Bounds on the magnetization of the Hubbard model on a chain with four-rings and five sites per cell at n = 1

Spin-½ electrons move on an infinite one-dimensional lattice with sites A, B, C, D and E in each cell. Each cell's bonds, with the far end's cell offset in brackets, are of two types:
  α: A–D, A–E, B–D, B–E
  β: C–E, C–D(1)
Coordination numbers are 2 for A, B and C, and 3 for D and E.

  H = −Σ_bonds t T_ij + Σ_sites (U/2) q_i²,

with T_ij = Σ_σ (c†_iσ c_jσ + h.c.) and q_i = n_i − 1. Here t = 1 and U = 2. There is n = 1 electron per site. Let m be twice the total Sᶻ per site, and e(m) the lowest energy per site at that m. How large can m be in a ground state, with and without a field term −b m?

Bounds are rounded outwards (lower ones down, upper ones up), and the lines' intercepts down; a tiny safety margin can shift even round values. Percentages come from the printed numbers, and the percentage of saturation is rounded up.

Lower bounds come from Anderson's argument. In a symmetry-averaged state equivalent terms have equal means, so one cell of H − 2bSᶻ has the same mean as any cluster operator h with the same total coefficient for each type of term. That mean is at least the lowest level of h over all particle numbers. The equivalent sites are A ~ B and D ~ E. The coefficients are optimized on the sites A0 B0 C0 E0, and then on C0 E0 A1 B1 C1 D1 E1 D2, there with T_ij and S_i·S_j allowed on further pairs (S_i the spin at i), in 7 s a point. Sites are named by position, so B1 is site B of cell 1. Upper bounds are from matrix-product states of bond dimension up to 56. The gap between the two is given relative to the energy 0.8494 that the lowest trial state gains over uncorrelated sites, filled at random so as to minimize just the on-site terms. These have energy 0.

At m = 1/5, with sites numbered from 1 as listed, the coefficients on four sites, at b = 0, round to
  h = −4(T_14 + T_24)/2 − 2 T_34 + 2(q_1² + q_2²)/2 + q_3² + 2 q_4².
With 0, 1, 2, … electrons the lowest levels are about 5.00, 0.00, −3.91, −4.63, −5.271, −4.63, −3.91, 0.00, 5.00. The proved minimum gives e ≥ −5.2712/5 ≥ −1.0543.

At m = 13/15, the coefficients on four sites, at b = 1.802, round to
  h = −4(T_14 + T_24)/2 − 2 T_34 + 2(q_1² + q_2²)/2 + q_3² + 2 q_4² − 7.208(Sᶻ_1 + Sᶻ_2)/2 − 3.604 Sᶻ_3 − 7.208 Sᶻ_4.
The levels are about 5.00, −2.94, −5.74, −8.54, −9.010, −8.54, −5.74, −2.94, 5.00. The proved minimum gives e ≥ [−9.0101 + 1.802 × 13/3]/5 ≥ −0.2403.

The table's other lower bounds, including all those on 8 sites, come from separate certificates that are not shown. Unless stated otherwise, what follows uses the better lower bound in each row. Full polarization is m = 1. Each certificate holds at every m, as a line of slope b below e(m).
m | lower bound, 4 sites | lower bound, 8 sites | upper bound | gap | the better bound's line
0 | −1.0543 | −0.8785 | −0.8477 | 3.6% | −0.8785
1/5 | −1.0543 | −0.8768 | −0.8494 | 3.2% | −0.8824 + 0.028m
2/5 | −1.0482 | −0.8118 | −0.7836 | 3.3% | −1.0858 + 0.685m
3/5 | −0.7209 | −0.6314 | −0.6208 | 1.2% | −1.3784 + 1.245m
4/5 | −0.3605 | −0.3311 | −0.3202 | 1.3% | −1.6551 + 1.655m
13/15 | −0.2403 | −0.2207 | −0.2147 | 0.71% | −1.6551 + 1.655m
The fully polarized state is a single product state, with e(1) = 0 exactly.

Without a field, no line may lie above a trial energy at the ground state's m. Here the state with m = 1/5 reaches −0.8494, so m ≤ (−0.8494 + 1.0858)/0.685 ≤ 0.35. That is 35% of saturation at most. The lattice is bipartite and half filled, so Lieb's theorem gives finite periodic samples a ground state with m up to 1/5, from sublattices of 2 and 3 sites per cell. By convexity and spin reversal e(0) is the minimum, so full polarization costs at least 0.0000 + 0.8494 = 0.8494 and at most 0.0000 + 0.8785 = 0.8785 per site. To beat the state with m = 13/15, saturation needs b ≥ (0.0000 + 0.2147)/(2/15) ≥ 1.610.

In a field, m minimizes e − bm. A line a + sm and a trial value Φ of e − bm then require a + (s − b)m ≤ Φ.
  At b = 0.3 the state with m = 1/5 reaches −0.9094, so m ≥ (−0.9094 + 0.8785)/(0 − 0.3) ≥ 0.10 and m ≤ (−0.9094 + 1.0858)/(0.685 − 0.3) ≤ 0.46.
  At b = 0.7 the state with m = 2/5 reaches −1.0636, so m ≥ (−1.0636 + 0.8824)/(0.028 − 0.7) ≥ 0.26 and m ≤ (−1.0636 + 1.3784)/(1.245 − 0.7) ≤ 0.58.
  At b = 1 the state with m = 3/5 reaches −1.2208, so m ≥ (−1.2208 + 1.0858)/(0.685 − 1) ≥ 0.42 and m ≤ (−1.2208 + 1.3784)/(1.245 − 1) ≤ 0.65.
  At b = 1.3 the state with m = 3/5 reaches −1.4008, so m ≥ (−1.4008 + 1.0858)/(0.685 − 1.3) ≥ 0.51 and m ≤ (−1.4008 + 1.6551)/(1.655 − 1.3) ≤ 0.72.

Convexity also brackets the field that holds a given m between chords (lower limits under 0.01 are left out):
  m = 1/5: b ≤ (−0.7836 + 0.8768)/0.2 ≤ 0.47
  m = 2/5: b ≥ (−0.8118 + 0.8494)/0.2 ≥ 0.18 and b ≤ (−0.6208 + 0.8118)/0.2 ≤ 0.96
  m = 3/5: b ≥ (−0.6314 + 0.7836)/0.2 ≥ 0.76 and b ≤ (−0.3202 + 0.6314)/0.2 ≤ 1.56
  m = 4/5: b ≥ (−0.3311 + 0.6208)/0.2 ≥ 1.44 and b ≤ (0.0000 + 0.3311)/0.2 ≤ 1.66
  m = 13/15: b ≥ (−0.2207 + 0.6208)/(4/15) ≥ 1.50 and b ≤ (0.0000 + 0.2207)/(2/15) ≤ 1.66